Ground-state bootstrap of two coupled Kerr oscillators

Bosonic modes a and b have, with no cut-off on the number of quanta,
  H = a†²a² − a†a + 2b†²b² − 2b†b − 0.5(a†b + b†a).
Bound its lowest eigenvalue E₀ on both sides.

Bounds, including derived ones, are rounded outwards (lower ones down, upper ones up). Widths, growth factors and percentages come from the printed numbers.

H conserves a†a + b†b. Means are taken in a ground state, averaged over all phase rotations that fix H and complex conjugation, so they are real. The equations of motion are
  [a, H] = 2a†a² − a − 0.5b
  [b, H] = 4b†b² − 0.5a − 2b
Stationarity, ⟨[O, H]⟩ = 0, gives
  O = a†b: −2⟨a†b†a²⟩ + 4⟨b†²ab⟩ − 0.5⟨a†a⟩ − ⟨b†a⟩ + 0.5⟨b†b⟩ = 0
No operator lowers the ground energy, so ⟨O†[H, O]⟩ ≥ 0:
  O = a: −2⟨a†²a²⟩ + ⟨a†a⟩ + 0.5⟨b†a⟩ ≥ 0
  O = a†: 2⟨a†²a²⟩ + 3⟨a†a⟩ − 0.5⟨b†a⟩ − 1 ≥ 0
  O = b: −4⟨b†²b²⟩ + 0.5⟨b†a⟩ + 2⟨b†b⟩ ≥ 0
  O = b†: 4⟨b†²b²⟩ − 0.5⟨b†a⟩ + 6⟨b†b⟩ − 2 ≥ 0
  O = a†a: 0.5⟨b†a⟩ ≥ 0
  O = a†b: 2⟨a†²b†a²b⟩ − 4⟨a†b†²ab²⟩ + 0.5⟨a†b†a²⟩ + 5⟨a†b†ab⟩ − 0.5⟨b†²ab⟩ − 4⟨b†²b²⟩ + 0.5⟨b†a⟩ + ⟨b†b⟩ ≥ 0

A product of two consecutive integers is nonnegative, so it may be subtracted:
  H − 0.0193(a†a − 1)(a†a − 2) − 0.0226(b†b − 1)(b†b − 2) − 0.0414(a†a + b†b − 1)(a†a + b†b − 2) − 0.291(a†a + b†b − 2)(a†a + b†b − 3) = 0.6483a†²a² − 0.6648a†b†ab + 1.645b†²b² + 0.2854a†a − 0.5(a†b + b†a) − 0.708b†b − 1.9126
This equals −3.35 + Σ v†Gv, where the positive pivots of G's Gaussian elimination show that it is a sum of squares:
  v = (b†b, b†a, a†b, a†a, 1), G = [1.53, −0.274, 0.3226, −0.4167, −1.15595; −0.274, 0.0702, −0.0671, 0.1705, 0.104; 0.3226, −0.0671, 0.0739, −0.134, −0.196; −0.4167, 0.1705, −0.134, 0.576, −0.1804; −1.15595, 0.104, −0.196, −0.1804, 1.4374], pivots ≈ 1.5, 0.021, 0.0018, 0.019, 0.032
    v†Gv = 0.576a†²a² + 0.0365(a†²ab + a†b†a²) − 0.0671(a†²b² + b†²a²) − 0.6893a†b†ab + 0.0486(a†b†b² + b†²ab) + 1.53b†²b² + 0.2854a†a − 0.5(a†b + b†a) − 0.708b†b + 1.4374
  v = (b², ab, a²), G = [0.115, −0.0486, 0.0671; −0.0486, 0.0245, −0.0365; 0.0671, −0.0365, 0.0723], pivots ≈ 0.12, 0.0040, 0.016
    v†Gv = 0.0723a†²a² − 0.0365(a†²ab + a†b†a²) + 0.0671(a†²b² + b†²a²) + 0.0245a†b†ab − 0.0486(a†b†b² + b†²ab) + 0.115b†²b²
So E₀ ≥ −3.35. With squares only, the optimum has ⟨(a†a + b†b − 2)(a†a + b†b − 3)⟩ = −0.16, which no whole number of quanta allows. Imposing the sign of such products, near the mean numbers that diagonalization gives for the Kerr modes and their total, closes 88% of its distance from the best upper bound found below.

By themselves, squares O†O with O above degree 2 add nothing, since their leading terms can't cancel. They count in the rows that impose both ⟨O†O⟩ ≥ 0 and ⟨O†[H, O]⟩ ≥ 0, which do not use the products. The table has the least and greatest ⟨H⟩ that the constraints allow, for all O up to a degree, from exactly checked semidefinite duals. The width between them is relative to 1.96, the best upper bound's gain over the best coherent state, whose energy is about −1.342.

constraints | free moments | lower | upper | width | seconds
squares only | 9 | −3.3299 | none | — | 0.05
squares and such products | 9 | −3.3059 | none | — | 0.07
both, degree 2 | 14 | −3.329 | −0.54 | 1.4 | 0.06
both, degree 3 | 23 | −3.322 | −2.72 | 0.31 | 0.1
both, degree 4 | 34 | −3.30277564 | −3.30277563 | 5.1×10⁻⁹ | 0.3

A trial state with 30 oscillator states a mode gives E₀ ≤ −3.30277563. With constraints left out at degree 3, each bound's distance from the opposite end of the best interval, [−3.30277564, −3.30277563], grows by the factor in brackets:

restriction | lower | upper
O above degree 2 only annihilates | −3.329 (×1.4) | −0.60 (×4.6)
O above degree 2 has at most one creation operator | −3.324 (×1.1) | −0.63 (×4.6)
no O above degree 2 mixes modes | −3.329 (×1.4) | −2.06 (×2.1)
⟨O†[H, O]⟩ ≥ 0 only to degree 2, stationarity kept | −3.324 (×1.1) | −0.63 (×4.6)
⟨O†O⟩ only to degree 2 | −3.326 (×1.2) | −2.56 (×1.3)

With ⟨H⟩ at most the trial state's energy, the constraints bound other means, beside uncertified values.

mean of | certified at degree 3 | an optimum with squares only
a†a | [0.99, 1.24] | 1.13
b†b | [0.99, 1.14] | 1.07
a†²a² | [0.08, 0.41] | 0.24
a†b + b†a | [1.10, 1.44] | 1.29
a†b†ab | [0.91, 1.26] | 1.11

The best coherent state, rounded to a = 0.9 and b = 0.8, gives E₀ ≤ −1.334. On the Fock states |0, 2⟩, |1, 1⟩, |2, 0⟩,
  H = [0, −0.5√2, 0; −0.5√2, −3, −0.5√2; 0, −0.5√2, 0],
and the vector (0.21, 1, 0.21) gives E₀ ≤ −3.30267. The ratio ⟨a†²a²⟩/⟨a†a⟩² is in [0.05, 0.42], so the number distribution is narrower than Poisson's.